How a Zeeman field on C4 polarizes the rest of furazan

Furazan, C₂H₂N₂O, is the planar ring O–N–CH–CH–N, numbered 1 to 5 in that order. The ring atoms lie on a circle in the yz plane, with z pointing from its centre to O1 and numbers increasing from +z towards +y, and outside bonds are radial. Its bonds, and their symmetric copies, are O1–N2 = 1.36, N2–C3 = 1.30, C3–C4 = 1.44 and C–H = 1.09 Å. Ĥ is the Coulomb Hamiltonian of 6 π electrons (30 more are frozen) in 5 orbitals: π₁² π₂² π₃² of Hartree–Fock (RHF) in cc-pVDZ, and the 2 virtual π combinations closest to the STO-3G space. Its rounded integrals define a finite-basis problem, not the continuum one. Energies are in Eh, with totals counted from E(RHF) = −260.562 Eh. The Fock levels are π₁ −0.695 (54% on O1), π₂ −0.452 (34% on O1), π₃ −0.431 (36% each on N2 and N5), π₄ 0.167 (30% each on N2 and N5) and π₅ 0.299 (36% each on C3 and C4). Percentages are uncertified weights of orbitals on atoms and, below, of vectors in excitations i → a of the RHF determinant (only the largest are listed).

ψ is the lowest of 28 ¹A₁ states (in C₂v), with energy E₀. Let O_b be the π spin S_z on atom b, in Löwdin-orthogonalized projections of the valence STO-3G functions. Adding −εO_a to Ĥ, where a is C4, changes ⟨O_b⟩ by εR_b to first order. Bound R_b, first when b is N5. Bounds are rounded outwards. Widths are taken from the printed bounds; other table entries, intermediate steps and diagnostics use unrounded values.

As an exception, the self-response's ratio to the uncoupled one comes from the printed numbers. Its range is rounded outwards.

R_b = 2⟨f|K⁻¹|g⟩, where K = Ĥ − E₀, and f and g are O_aψ and O_bψ, both triplets. An untimed diagonalization, then verified, supplies ψ and the gap in K ⪰ Δ for each symmetry in which f has a part:
symmetry | states | lowest state | Δ | f consists of | ‖f‖ | ‖g‖ | ⟨f, g⟩
³A₁ | 21 | 62% π₂ → π₄ | 0.237 | 47% π₃ → π₅ and 39% π₂ → π₄ | 0.2525 | 0.2599 | −0.059
³B₂ | 24 | 82% π₃ → π₄ | 0.190 | 61% π₂ → π₅ and 19% π₃ → π₄ | 0.3162 | 0.3107 | −0.0732

For any x and y, with residuals r = f − Kx and s = g − Ky, J = ⟨f, y⟩ + ⟨x, s⟩ is off by ⟨r|K⁻¹|s⟩. As ‖2K⁻¹ − 1/Δ‖ ≤ 1/Δ, R_b lies in 2J + (⟨r, s⟩ ± ‖r‖‖s‖)/Δ, summed over symmetries (Barnsley–Robinson). With x = y = 0 this is (−0.05895 ± 0.2525×0.2599)/0.237 + (−0.07322 ± 0.3162×0.3107)/0.190 ≈ [−1.43, 0.16]. Taking x = f/ω, with f's mean excitation energy ω = 0.253 and 0.297, and y likewise, gives −1.1118 + (−0.003917 ± 0.06286×0.08720)/0.237 + (−0.01416 ± 0.1485×0.1622)/0.190 ≈ [−1.36, −1.05]. Later rows make J stationary in larger spaces: the span of O_cψ over all atoms c, or excitations of the determinant. Widths are relative to the uncertified R_b = −1.19.
x and y | dimension | ms | 2J | centre shift | ± | R_b | relative width | R_a
x = y = 0 | 0 | 1 | 0 | −0.634 | 0.794 | [−1.43, 0.16] | 134% | [0.00, 1.60]
x ∝ f, y ∝ g | 2 | 1 | −1.112 | −0.091 | 0.15 | [−1.36, −1.05] | 26% | [1.17, 1.45]
span of all O_cψ | 4 | 2 | −1.123 | −0.114 | 0.124 | [−1.37, −1.11] | 22% | [1.24, 1.46]
singles | 6 | 1 | −0.973 | −0.466 | 0.533 | [−1.98, −0.90] | 91% | [1.05, 2.11]
up to doubles | 24 | 1 | −1.003 | −0.447 | 0.466 | [−1.92, −0.98] | 79% | [1.10, 2.06]
up to triples | 42 | 1 | −1.19218 | −0.00275 | 0.0028 | [−1.1978, −1.1921] | 0.48% | [1.3095, 1.3133]

The 4 vectors made from the correlated ψ give an interval 3.6 times narrower than the 24 excitations of the determinant.

For all atoms, beside the uncertified sum over uncoupled RHF orbitals:
b | bonds from C4 | ⟨f, g⟩ | uncoupled | x ∝ f, y ∝ g | span of all O_cψ | up to triples | first of all the trial spaces to fix the sign
C4 | 0 | 0.1638 | 0.344 | [1.17, 1.45] | [1.24, 1.46] | [1.3095, 1.3133] | x ∝ f, y ∝ g
C3 | 1 | −0.0362 | −0.052 | [−0.41, −0.13] | [−0.42, −0.19] | [−0.2754, −0.2716] | x ∝ f, y ∝ g
N5 | 1 | −0.1322 | −0.258 | [−1.36, −1.05] | [−1.37, −1.11] | [−1.1978, −1.1921] | x ∝ f, y ∝ g
O1 | 2 | −0.0096 | −0.038 | [−0.138, −0.104] | [−0.138, −0.112] | [−0.1234, −0.1222] | x ∝ f, y ∝ g
N2 | 2 | 0.0143 | 0.004 | [0.14, 0.45] | [0.19, 0.45] | [0.2770, 0.2827] | x ∝ f, y ∝ g

Alternation of the sign with the number of bonds provably fails at O1. By the best bounds on R_a, the self-response is 3.80 to 3.82 times the uncoupled one.